Quantum free energy of a double well with a promoting mode at T = 1

With ħ and Boltzmann's constant 1, H = (p_x² + p_y²)/2 + V on the whole plane, and V = −2x² + 2y² + (1/2)(x² − 2y)² + (1/8)x⁴. Bound F = −T ln Z, where Z = tr e^(−H/T).

Bounds are rounded outwards (lower ones down, upper ones up), and the gaps between them come from the printed numbers, unless stated otherwise.

Expanded, V = (5/8)x⁴ − 2x²y − 2x² + 4y².

Take a Gaussian state centred at (−34/25, 13/25) with covariances [6/25, −3/25; −3/25, 7/25] in position and [5/3, 1/3; 1/3, 5/3] in momentum. By Wick, ⟨x⁴⟩ ≈ 6.257244, ⟨x²y⟩ ≈ 1.412992, ⟨x²⟩ ≈ 2.0896 and ⟨y²⟩ ≈ 0.5504, so ⟨H⟩ ≈ 1.666667 + 3.910778 − 2.825984 − 4.179200 + 2.201600 ≈ 0.77386. The covariances' product has eigenvalues (n + ½)² = (59 − √313)/150, (59 + √313)/150, and those Bose occupations give the entropy S = Σ[(n + 1)ln(n + 1) − n ln n] ≈ 0.68385. Any state has ⟨H⟩ − TS ≥ F (Gibbs–Bogoliubov), so F ≤ 0.0901.

Oscillator states |n,m⟩ of frequencies 8/7 and 20/7 about (0, 2/7) have ⟨H⟩ ≈ 0.71777n² − 0.96080n + 2.8286m + 1.2604, whose lowest values are 1.017, 1.260, 2.210, 3.846, 4.089, 4.838. By Peierls's inequality their Boltzmann factors sum to at most Z, so all those with n, m ≤ 17 together give F ≤ 0.2098.

From below, V = (5/24)x² + 2y² − 3y − 613/288 + P with P = (1/2)(x² − 2y − 3/2)² + (1/8)(x² − 17/6)² ≥ 0. Dropping P lowers every level, and leaves a harmonic well with floor −937/288 at (0, 3/4) and ω² = 5/12, 4. The floor plus Σ T ln(2 sinh(ω/2T)), about −3.25347 − 0.42043 + 0.85459, gives F ≥ −2.8194.

Golden–Thompson, tr e^(A+B) ≤ tr e^A e^B, puts F above its classical value: Z ≤ (T/2π) ∫e^(−V/T). The first factor is 0.159155, and interval arithmetic puts the integral at most 25.004, so F ≥ −1.3812.

Jensen's inequality for paths about their centroid (Feynman–Hibbs) smears V with variance 1/(12T) = 1/12 into (5/8)x⁴ − 2x²y − (27/16)x² + 4y² − (1/6)y + 23/128. The same formula then bounds Z from below, with an integral of at least 11.6838, so F ≤ −0.6203.

Another split, picked for its gap in a larger basis, is V = (5/2)x² + 2y² − 6y − 9 + P with P = (1/2)(x² − 2y − 3)² + (1/8)(x² − 6)². Now keep P, and let Π project on the harmonic well's states of few quanta. The levels of ΠHΠ bound F from above. Replacing P by the smaller PΠ(ΠPΠ)⁻¹ΠP (Bazley–Fox) bounds it from below, and changes only finitely many harmonic levels, so the rest sum exactly. Gaps are relative to the estimated mean energy above V's minimum, Δ ≈ 3.36.
quanta | states | F ≥ | F ≤ | gap/Δ | time
1 | 3 | −8.617 | 5.543 | 421% | <0.01 s
2 | 6 | −6.934 | 3.118 | 299% | <0.01 s
4 | 15 | −3.610 | 0.546 | 124% | <0.01 s
6 | 28 | −1.185 | −0.503 | 20% | 0.01 s
8 | 45 | −0.723 | −0.668 | 1.6% | 0.01 s
12 | 91 | −0.6970 | −0.6947 | 0.068% | 0.04 s
16 | 153 | −0.69631 | −0.69617 | 0.0042% | 0.08 s
22 | 276 | −0.6962680 | −0.6962665 | 4.5×10⁻⁵% | 0.2 s
30 | 496 | −0.6962677 | −0.6962675 | 6.0×10⁻⁶% | 0.8 s
With 45 states the first levels lie in [0.17, 0.21], [0.27, 0.31], [1.60, 1.65], [2.15, 2.22], [3.06, 3.18], [3.78, 3.89]. With the first split, 45 states would leave an unrounded gap of 16% of Δ. That split's harmonic bound beats the first row's lower bound.

These are the bounds on F over a range of temperatures, with each simple method's parameters chosen anew.
T | harmonic: F ≥ | classical: F ≥ | 496 states | Gaussian: F ≤ | Peierls: F ≤ | Hibbs: F ≤
2 | −5.334 | −2.914 | [−2.550, −2.549] | −1.162 | −1.501 | −2.536
1 | −2.820 | −1.382 | [−0.697, −0.696] | 0.091 | 0.210 | −0.620
1/2 | −1.989 | −1.305 | [−0.135, −0.134] | 0.275 | 0.458 | 0.221
1/4 | −1.729 | −1.633 | [0.057, 0.058] | 0.287 | 0.457 | 1.202